Bound states of a waveguide link with two leads

· A · · B ·
· C · · D ·
E F G H I ·
· J K · L M
N O · · · ↓
↓ · · · · ·

A to O are unit squares. Each arrow continues its row or column to infinity. With hard walls, bound the eigenvalues λₙ of −∇² below the continuum.

Bounds are rounded outwards (lower ones down, upper ones up). Gaps and binding energies come from the printed numbers.

The leads are 1 wide, so the continuum's edge is π² = 9.869604. Cutting off the leads and separating these pieces, with Neumann conditions on all sides that aren't entirely wall, can only lower any level that lies below the edge:

piece | size | hard on | levels/π²
AC, BD | 1×2 | left, right, top | too high: 1 + (1/4)² = 17/16
E | 1×1 | left, bottom, top | too high: (1/2)² + 1 = 5/4
FJ | 1×2 | no side | 0 + 0 = 0; 0 + (1/2)² = 1/4; too high: 0 + 1 = 1
GK | 1×2 | bottom, top | 0 + (1/2)² = 1/4; too high: 0 + 1 = 1
H | 1×1 | bottom, top | too high: 0 + 1 = 1
I | 1×1 | right | (1/2)² + 0 = 1/4; too high: (1/2)² + 1 = 5/4
LM, NO | 2×1 | left, right | (1/2)² + 0 = 1/4; too high: 1 + 0 = 1

With six values below 1, at most six levels lie there. Hard walls around FGJK (2×2, with 1/2) prove at least one.

Cut each lead off. A hard wall at the cut raises the levels. A Robin wall with the coefficient κ = √(t − ε), where t is that lead's threshold, can only lower any level that lies below the energy ε. With ε at the edge, finite elements (Lehmann–Goerisch from below, Ritz from above) bracket the count:

lead kept, in widths | Robin levels ≥ | hard levels ≤ | count | time
0 | 4.013, 7.231, 7.583, 8.373, 8.665, 9.647, 11.67 | 4.016, 7.641, 8.262, 8.911, 10.61 | 4 to 6 | 0.7 s
1/2 | 4.014, 7.482, 8.027, 8.512, 9.019, 9.715, 11.55 | 4.015, 7.548, 8.165, 8.680, 9.681, 10.25 | 5 to 6 | 0.7 s
3/2 | 4.014, 7.514, 8.097, 8.574, 9.187, 9.747, 10.81 | 4.015, 7.519, 8.109, 8.593, 9.302, 9.915 | 5 to 6 | 0.7 s

Putting ε at each level gives the lower bounds below, and trial tails that decay at the rate κ give the upper ones. Binding is the edge minus the upper bound.

n | κ | lower | upper | binding/edge | gap/binding
1 | 2.419 | 4.01429 | 4.01433 | 59.3% | 0.00068%
2 | 1.533 | 7.51693 | 7.51704 | 23.8% | 0.0047%
3 | 1.328 | 8.10337 | 8.10350 | 17.9% | 0.0074%
4 | 1.133 | 8.58377 | 8.58391 | 13.0% | 0.011%
5 | 0.7948 | 9.23743 | 9.23761 | 6.40% | 0.028%
6 | 0.2821 | 9.78971 | 9.78996 | 0.81% | 0.31%

So exactly six levels lie below the edge, and the hard walls miss one. The maps give the trial probabilities in percent (uncertified), with the sign of ψ, or ± where both signs matter.

n = 1, with under 1% in the leads:
 · <1  ·  · <1  ·
 ·  1  ·  · <1  ·
 1 32 23  1 <1  ·
 · 23 18  · <1 <1
<1  1  ·  ·  ·  ·

n = 2, with 2% in the leads:
  ·  <1   ·   ·  <1   ·
  ·  <1   ·   ·  +6   ·
 <1  −1  +1 +12 +47   ·
  ·  <1  <1   · +22  +9
 <1  <1   ·   ·   ·   ·

n = 3, with 4% in the leads:
  ·  <1   ·   ·  <1   ·
  ·  +7   ·   ·  <1   ·
 +4 +23  ±1  <1  <1   ·
  · −17  −6   ·  <1  <1
−15 −23   ·   ·   ·   ·

n = 4, with 5% in the leads:
  ·  <1   ·   ·  <1   ·
  ·  +6   ·   ·  <1   ·
 +5 +19 −19  −4  <1   ·
  ·  ±4 −11   ·  +2  +2
+12 +11   ·   ·   ·   ·

n = 5, with 24% in the leads (rounding makes the sum 102%):
  ·  <1   ·   ·  −1   ·
  ·  −1   ·   ·  −6   ·
 <1  −1  ±1  −6 −12   ·
  ·  +1  +1   · +11 +33
 −3  −1   ·   ·   ·   ·

n = 6, with 39% in the leads:
  ·  <1   ·   ·  <1   ·
  ·  +1   ·   ·  −1   ·
 <1  ±2 +16  +4  −2   ·
  · −16  ±2   ·  <1  +2
+13  ±2   ·   ·   ·   ·